Heat-bath dynamics of the paths of a 3-state Markov chain

A doubly infinite sequence of the letters a, b, c is a stationary Markov chain, whose transition matrix is [[3,1,0], [1,2,1], [1,3,0]]/4. At rate 1 each site is redrawn given all the others. Bound the generator's gap Δ in equilibrium.

All bounds are rounded outwards (lower ones down, upper ones up). The percentage width comes from the printed bounds, as does the percentage after “at least”, which is rounded down.

Minus the generator is H = Σhᵢ, with projectors hᵢ = 1 − (conditional average over site i). In each context, with a dot for that site, the odds of a:b:c are
9:1:0 in a·a
3:2:0 in a·b
3:2:1 in b·a
1:4:3 in b·b
1:1:0 in c·a
1:6:0 in c·b
Elsewhere its value is forced.
The moves connect all fillings of 2 or more sites, so only constants are invariant.

Path coupling gives Δ ≥ κ if a one-site difference between two copies always heals faster, by κ, than it spreads. The same update rule extends to forbidden configurations, so the copies may pass through those. The difference heals at rate 1, and spreads at the total variation by which it shifts a neighbour's law. When the site beyond is a, b, c, that is:
difference | left | right | worst total
a/b | 3/10, 3/8, 5/14 | 2/5, 19/40, 0 | 17/20
a/c | 9/10, 2/3, 1/2 | 2/5, 16/35, 0 | 19/14
b/c | 3/5, 1/2, 1/7 | 1/6, 3/8, 0 | 39/40
So κ = 1 − 19/14 = −5/14, which fails.

H² is H plus anticommutators, and only nearby ones can be negative. They obey {hᵢ,hⱼ} ≥ −c(hᵢ + hⱼ), with c the largest canonical correlation below 1 between the two sites, given the rest. The leading cases, one for each nonzero value:
context | joint weights | c²
a··a | [[27,3,0], [3,2,1], [0,0,0]] | 11/50
a··b | [[9,6,0], [1,4,3], [0,0,0]] | 147/400
b··a | [[9,1,0], [6,4,2], [3,3,0]] | (15x − 1)(6x − 1) = 0, x = 1/6
b··b | [[3,2,0], [2,8,6], [1,6,0]] | 105x² − 38x + 3 = 0, x = (19 + √46)/105
c··b | [[3,2,0], [3,12,9], [0,0,0]] | 25/112
So c ≤ 0.607: H² ≥ (1 − 2c)H has coefficient −0.214 and fails.

The transfer matrix on a, b, c is [[3,1,0], [1,2,1], [1,3,0]]/4. From (4x + 1)(2x − 1)(x − 1) = 0 its top eigenvalue is 1, with left vector (5, 4, 1) and right (1, 1, 1). So P(aa) = 3/8, P(ab) = 1/8, P(ba) = 1/10, P(bb) = 1/5, P(bc) = 1/10, P(ca) = 1/40, P(cb) = 3/40.

Upper bounds. A test function Σₓe^(ikx)uₓ gives Δ ≤ f/S, its Dirichlet form over its variance, per site. Below, [w] is 1 where the string w occurs and 0 elsewhere. For u = [a] at k = 0, f sums probability × rate × |change|² over one direction of each move that contributes: (c→a)a 1/40 × 1/2 × 1; (c→a)b 3/40 × 1/8 × 1; a(b→a)a 1/32 × 9/10 × 1; a(b→a)b 1/16 × 3/5 × 1; b(b→a)a 1/20 × 1/2 × 1; b(b→a)b 1/10 × 1/8 × 1; c(b→a)a 3/160 × 1/2 × 1; c(b→a)b 3/80 × 1/7 × 1. S is the Fourier sum of the covariances at all distances. The best few distinct bounds from each length of string, with k the best multiple of π/2 or π/3 for each u:
u | mean | covariance at distance 0, 1, … | k | S | f | Δ ≤
[a] | 1/2 | 1/4, 1/8, 1/16 | 0 | 3/4 | 313/2240 | 0.187
[b] | 2/5 | 6/25, 1/25, 1/25 | 0 | 58/125 | 55/336 | 0.353
[a] − [b] | 1/10 | 89/100, 17/50, 157/800 | 0 | 1167/500 | 3623/6720 | 0.231
[a] − [c] | 2/5 | 11/25, 19/100, 41/400 | 0 | 153/125 | 211/840 | 0.206
[aa] | 3/8 | 15/64, 9/64, 9/128 | 0 | 51/64 | 63/320 | 21/85
[bc] | 1/10 | 9/100, −1/100, 7/800 | π | 23/180 | 13/192 | 195/368
[aaa] | 9/32 | 207/1024, 135/1024, 81/1024 | 0 | 801/1024 | 639/2560 | 142/445
[bcb] | 3/40 | 111/1600, −9/1600, 27/3200 | π | 31/320 | 69/1120 | 138/217
Optimizing u on 2, 3, 4, 5, 6 sites (4, 10, 24, 58, 140 parameters, 0.1 s) gives Δ ≤ 0.1821, 0.17862, 0.17856, 0.17855, 0.17855 at k = 0.

Lower bounds. Let εₘ be the least nonzero level of m consecutive terms with the worst fixed boundary. Terms more than 1 apart commute, so their products are ≥ 0, and ‖h‖ ≤ 1. Squaring the block and adding its translates, as Knabe did, then gives Δ ≥ (mεₘ − 1)/(m − 1). Gosset and Mozgunov's weights j(m + 1 − j) on the terms give (28/27)(ε₆ − 3/28) at m = 6. A semidefinite program also finds a γ for which H² − γH splits into positive m-term pieces and positive distant products, so Δ ≥ γ.
m | largest matrix | εₘ ≥ | that boundary | Knabe | Gosset–Mozgunov | unknowns in the program | γ | seconds
2 | 7 | 0.3937 | a…b | none | none | 10 | 0.105 | 0.05
3 | 17 | 0.3217 | a…b | none | 0.0301 | 87 | 0.1763 | 0.08
4 | 41 | 0.2744 | a…b | 0.0325 | 0.0885 | 577 | 0.17784 | 0.3
5 | 99 | 0.2482 | a…b | 0.0602 | 0.115 | 3532 | 0.17829 | 12
6 | 239 | 0.2312 | a…b | 0.0774 | 0.128 | – | not run | 0.2

So 0.17829 ≤ Δ ≤ 0.17855, a width of 0.15% of the upper bound. The level ε₆ exceeds Δ by at least 29%.